Free energy of the Ising model with three-spin terms on the pyrochlore lattice

The infinite pyrochlore lattice has sites A, B, C and D in each cell (x,y,z). The bonds are A–B, A–B(−1,0,0), A–C, A–C(0,−1,0), A–D, A–D(0,0,−1), B–C, B–C(1,−1,0), B–D, B–D(1,0,−1), C–D, C–D(0,1,−1) and their translates, where a bare letter means cell 0. Each site has a spin + or −, and δᵢⱼ is 1 for equal spins and 0 otherwise. Likewise uᵢ = 1 marks a + spin, and tᵢⱼₖ = 1 three spins whose product is +. The Boltzmann weight has a factor (6/5)^δᵢⱼ for each bond and (5/2)^(tᵢⱼₖ) for each triangle of bonds. Z sums these weights on a box of N sites with free boundaries. Bound p = lim (ln Z)/N, which is −βf per site.

Bounds are rounded outwards (lower ones down, upper ones up), and the gaps between them come from the printed numbers.

Give the states +, − independent probabilities (455/456, 1/456) on every site. By Gibbs–Bogoliubov, p is at least any state's entropy plus its mean log weight, here 0.0156 + 2.9869 ln(6/5) + 1.9869 ln(5/2), so p ≥ 2.3807.

Order the sites by z, then y, then x, then letter, and write the weight as a product of one factor W per site, which depends on that site and on a few earlier ones, its shield. Summing over the last site turns its W into a number R(shield), and so on backwards, so each site multiplies Z by between min R and max R. Moving a positive factor from some sites in one W to their translates in another leaves p unchanged, and can make R more even. Each site is numbered 0, and its shield 1, 2, … is the first k of its list.
A: B(−1,0,0), C(0,−1,0), D(0,0,−1), D(0,1,−1), C(1,−1,0), D(1,0,−1), D(1,1,−1), D(−1,0,0), D(1,−1,0), D(0,−1,0)
B: A, C(1,−1,0), D(1,0,−1), D(0,1,−1), D(1,1,−1), C(2,−1,0), D(2,0,−1), D(1,−1,0), D(−1,0,0), D(0,−1,0)
C: B, A, D(0,1,−1), D(0,2,−1), D(−1,2,−1), D(1,1,−1), C(−1,0,0), D(−1,1,−1), D(−1,0,0), D(1,−1,0)
D: C, B, A, D(−1,0,0), D(1,−1,0), D(0,−1,0), D(1,1,−1), D(2,−1,0), D(0,1,−1), D(−1,−1,0)

With nothing moved, only the sites that interact with site 0 matter.
A: W = (6/5)^(δ₀₁ + δ₀₂ + δ₀₃) · (5/2)^(t₀₁₂ + t₀₁₃ + t₀₂₃), so R(+++) = 27.00 + 1 = 28.00, R(++−) = R(+−+) = R(−++) = 3.60 + 7.50 = 11.10, R(+−−) = R(−+−) = R(−−+) = 3.00 + 9.00 = 12.00, R(−−−) = 15.625 + 1.728 ≈ 17.35.
B: W = (6/5)^(δ₀₁ + δ₀₂ + δ₀₃) · (5/2)^(t₀₂₃), so R(+++) = 108/25 + 1 = 133/25, R(++−) = R(+−+) = R(+−−) = 36/25 + 3 = 111/25, R(−++) = R(−+−) = R(−−+) = 18/5 + 6/5 = 24/5, R(−−−) = 5/2 + 216/125 = 1057/250.
C: W = (6/5)^(δ₀₁ + δ₀₂ + δ₀₃) · (5/2)^(t₀₁₂), so R(+++) = 108/25 + 1 = 133/25, R(++−) = R(+−−) = R(−+−) = 18/5 + 6/5 = 24/5, R(+−+) = R(−++) = R(−−+) = 36/25 + 3 = 111/25, R(−−−) = 5/2 + 216/125 = 1057/250.
D: W = (6/5)^(δ₀₁ + δ₀₂ + δ₀₃) · (5/2)^(t₀₁₂ + t₀₁₃ + t₀₂₃), so R(+++) = 27.00 + 1 = 28.00, R(++−) = R(+−+) = R(−++) = 3.60 + 7.50 = 11.10, R(+−−) = R(−+−) = R(−−+) = 3.00 + 9.00 = 12.00, R(−−−) = 15.625 + 1.728 ≈ 17.35.
Hence, rounding outwards, 11.10 × 1057/250 × 1057/250 × 11.10 ≤ e^(4p) ≤ 28.00 × 133/25 × 133/25 × 28.00, and 1.924 ≤ p ≤ 2.502.

At k = 3, move factors from 1,2 of A to 0,2 of B; 1,3 of A to 0,3 of B; 2,3 of A to 0,3 of C; 2,3 of D to 0,1 of B; 1,2 of D to 0,1 of C and 1,3 of D to 0,2 of C.
A: W = (6/5)^(δ₀₁ + δ₀₂ + δ₀₃) · (5/2)^(t₀₁₂ + t₀₁₃ + t₀₂₃) · (3/4)^(δ₁₂ + δ₁₃ + δ₂₃), so R(+++) = 11.39 + 0.42 = 11.81, R(++−) = R(+−+) = R(−++) = 2.700 + 5.625 = 8.325, R(+−−) = R(−+−) = R(−−+) = 2.250 + 6.750 = 9.000, R(−−−) = 6.592 + 0.729 = 7.321.
B: W = (6/5)^(δ₀₁ + δ₀₂ + δ₀₃) · (5/2)^(t₀₂₃) · (4/3)^(δ₀₁ + δ₀₂ + δ₀₃), so R(+++) = 256/25 + 1 = 281/25, R(++−) = R(+−+) = R(+−−) = 64/25 + 4 = 164/25, R(−++) = R(−+−) = R(−−+) = 32/5 + 8/5 = 8, R(−−−) = 5/2 + 512/125 = 1649/250.
C: W = (6/5)^(δ₀₁ + δ₀₂ + δ₀₃) · (5/2)^(t₀₁₂) · (4/3)^(δ₀₁ + δ₀₂ + δ₀₃), so R(+++) = 256/25 + 1 = 281/25, R(++−) = R(+−−) = R(−+−) = 32/5 + 8/5 = 8, R(+−+) = R(−++) = R(−−+) = 64/25 + 4 = 164/25, R(−−−) = 5/2 + 512/125 = 1649/250.
D: W = (6/5)^(δ₀₁ + δ₀₂ + δ₀₃) · (5/2)^(t₀₁₂ + t₀₁₃ + t₀₂₃) · (3/4)^(δ₁₂ + δ₁₃ + δ₂₃), so R(+++) = 11.39 + 0.42 = 11.81, R(++−) = R(+−+) = R(−++) = 2.700 + 5.625 = 8.325, R(+−−) = R(−+−) = R(−−+) = 2.250 + 6.750 = 9.000, R(−−−) = 6.592 + 0.729 = 7.321.
Hence, rounding outwards, 7.320 × 164/25 × 164/25 × 7.320 ≤ e^(4p) ≤ 11.82 × 281/25 × 281/25 × 11.82, and 1.935 ≤ p ≤ 2.445.

Next, arbitrary moved factors are optimized for each side separately, the lower one by a local search. The upper bound is then the Markov entropy decomposition, which replaces the entropy per site by that of a site given its shield. Gaps are relative to Δ = p − 1.8829, the gain over uniformly random states, which is 0.499 at the midpoint of the best bounds.
k | shield states | p ≥ | p ≤ | gap/Δ | time
3 | 32 | 2.3813 | 2.3885 | 1.4% | 0.3 s
4 | 64 | 2.3813 | 2.3858 | 0.90% | 0.4 s
5 | 128 | 2.3813 | 2.3847 | 0.68% | 0.5 s
6 | 256 | 2.3813 | 2.3825 | 0.24% | 0.6 s
7 | 512 | 2.38136 | 2.38197 | 0.12% | 0.8 s
8 | 1,024 | 2.38136 | 2.38171 | 0.070% | 1 s
9 | 2,048 | 2.38136 | 2.38163 | 0.054% | 3 s
10 | 4,096 | 2.38136 | 2.38156 | 0.040% | 10 s

At k = 7, the upper bound is 2.502 with nothing moved, 2.4382 with one-site factors, 2.38567 with pairs, 2.38205 with triples and 2.38197 with four-site factors, as with all factors.

The local distribution that attains the k = 10 upper bound has, uncertified, ⟨δᵢⱼ⟩ = 0.994 and ⟨tᵢⱼₖ⟩ = 0.993, against 0.996 and 0.993 in the product state. With the weight (5/2)^(tᵢⱼₖ) changed to w^(tᵢⱼₖ), the bounds on p are these.
w | product state ≥ | k = 7 ≥ | k = 7 ≤
4/3 | 1.254 | 1.2985 | 1.3036
5/3 | 1.586 | 1.605 | 1.622
2 | 1.938 | 1.9419 | 1.9463
5/2 | 2.380 | 2.38136 | 2.38197
3 | 2.744 | 2.74473 | 2.74488
4 | 3.319 | 3.319589 | 3.319660
6 | 4.130 | 4.1304859 | 4.1304921